The magnetization curve of the spin-1 Heisenberg J₁–J₂ chain

Each site n ∈ ℤ has a spin Sₙ of length 1 (ħ = 1), and

H = H₀ − h Sᶻ_total, with H₀ = Σₙ [Sₙ·Sₙ₊₁ + 0.5 Sₙ·Sₙ₊₂].

Bound M, the ground state's Sᶻ per site, for h ≥ 0.

Bounds on energies, M and h are rounded outwards (lower ones down, upper ones up). Widths come from the printed bounds.

Let e(h) be the ground-state energy per site. At h = 0.8, the translates of

K = 0.15 S₁·S₂ + 0.35 S₂·S₃ + 0.35 S₃·S₄ + 0.15 S₄·S₅ + 0.15 S₁·S₃ + 0.2 S₂·S₄ + 0.15 S₃·S₅ − 0.05 Sᶻ₁ − 0.2 Sᶻ₂ − 0.3 Sᶻ₃ − 0.2 Sᶻ₄ − 0.05 Sᶻ₅

add up to H. The lowest sectors of K begin at −1.188 for total Sᶻ = −1 (45 states), −1.234 for 0 (51), −1.229 for 1 (45) and −1.180 for 2 (30). So e(0.8) ≥ −1.234.

Below, L ≤ e comes in the same way from clusters of up to seven spins, with optimized weights. These are separate certificates, which are not printed, and L(0.8) = −1.189 improves on the bound from K. A matrix-product state with ⟨H₀⟩ ≤ ε and magnetization m (both rounded safely) gives e ≤ U = ε − hm, rounded up. Reversing all spins shows that M ≥ 0 for h > 0. A ground state at h is a trial state at h′, so (h′ − h)M ≤ U(h) − L(h′), and the best h′ on each side gives the last column. A cluster certificate proves M = 1 for h > 4.501.

h | ε | m | U | L | proved M
0 | −1.1412 | 0 | −1.1412 | −1.154 | within ±0.055
0.4 | −1.1412 | 0 | −1.1412 | −1.163 | 0 to 0.12
0.8 | −1.1412 | 0 | −1.1412 | −1.189 | 0 to 0.26
1.2 | −0.944 | 0.2127 | −1.1992 | −1.243 | 0.04 to 0.35
1.6 | −0.7873 | 0.3333 | −1.3205 | −1.345 | 0.19 to 0.38
2 | −0.7873 | 0.3333 | −1.4539 | −1.478 | 0.27 to 0.43
2.4 | −0.6211 | 0.405 | −1.5931 | −1.624 | 0.31 to 0.54
2.8 | −0.334 | 0.5156 | −1.7776 | −1.807 | 0.38 to 0.63
3.2 | 0.0109 | 0.6303 | −2.006 | −2.029 | 0.49 to 0.72
3.6 | 0.2114 | 0.6905 | −2.2744 | −2.296 | 0.61 to 0.77
4 | 0.6076 | 0.7932 | −2.5652 | −2.58 | 0.67 to 0.88
4.4 | 1.1271 | 0.9164 | −2.905 | −2.9143 | 0.81 to 0.99
4.8 | 1.5 | 1 | −3.3 | −3.3 | 1

The trial states stay at m ≈ 0 from h = 0 to 0.8, but with U − L up to 0.0478 there, M is held only loosely. The trial state at h = 0 has, averaged over n, ⟨Sₙ·Sₙ₊₁⟩ = −1.177 and ⟨Sₙ·Sₙ₊₂⟩ = 0.071.

The trial states stay at m ≈ 1/3 (1/3 of saturation) from h = 1.6 to 2, but with U − L up to 0.0245 there, M is held only loosely. The trial state at h = 1.6 has, averaged over n, ⟨Sₙ·Sₙ₊₁⟩ = −0.718 and ⟨Sₙ·Sₙ₊₂⟩ = −0.139.

At h = 0.4, the rows 0 and 0.8 give (−1.154 + 1.1412)/0.4 ≤ M ≤ (−1.1412 + 1.189)/0.4. That interval depends on the cluster as follows. The row S₁…S₅ beats the −1.234 of K on the same cluster, because K has simple weights in place of the optimal ones.

cluster | L(0) | L(0.8) | M(0.4) | width, as a part of saturation | time
S₁S₂S₃ | −1.50001 | −1.50001 | 0 to 0.90 | 90% | 0.04 s
S₁…S₄ | −1.239 | −1.288 | 0 to 0.37 | 37% | 0.07 s
S₁…S₅ | −1.172 | −1.224 | 0 to 0.21 | 21% | 0.4 s
S₁…S₆ | −1.17 | −1.204 | 0 to 0.16 | 16% | 1 s
up to 7 spins | −1.154 | −1.189 | 0 to 0.12 | 12% | 2 s

The rounded table can't prove an exactly flat plateau, but it limits how wide one can be. A state of magnetization M has ⟨H₀⟩ ≥ L + hM for every row of the first table. To be a ground state it must lie at or below every trial energy, which is possible only between the fields listed here for chosen values of M.

M | ⟨H₀⟩ ≥ | lowest h | highest h
0 | −1.154 | 0 | (−0.944 + 1.154)/0.2127 ≤ 0.99
1/3 | −0.81134 | (−0.81134 + 0.944)/(1/3 − 0.2127) ≥ 1.09 | (−0.334 + 0.81134)/(0.5156 − 1/3) ≤ 2.62
1/2 | −0.407 | (−0.407 + 0.7873)/(0.5 − 0.3333) ≥ 2.28 | (0.0109 + 0.407)/(0.6303 − 0.5) ≤ 3.21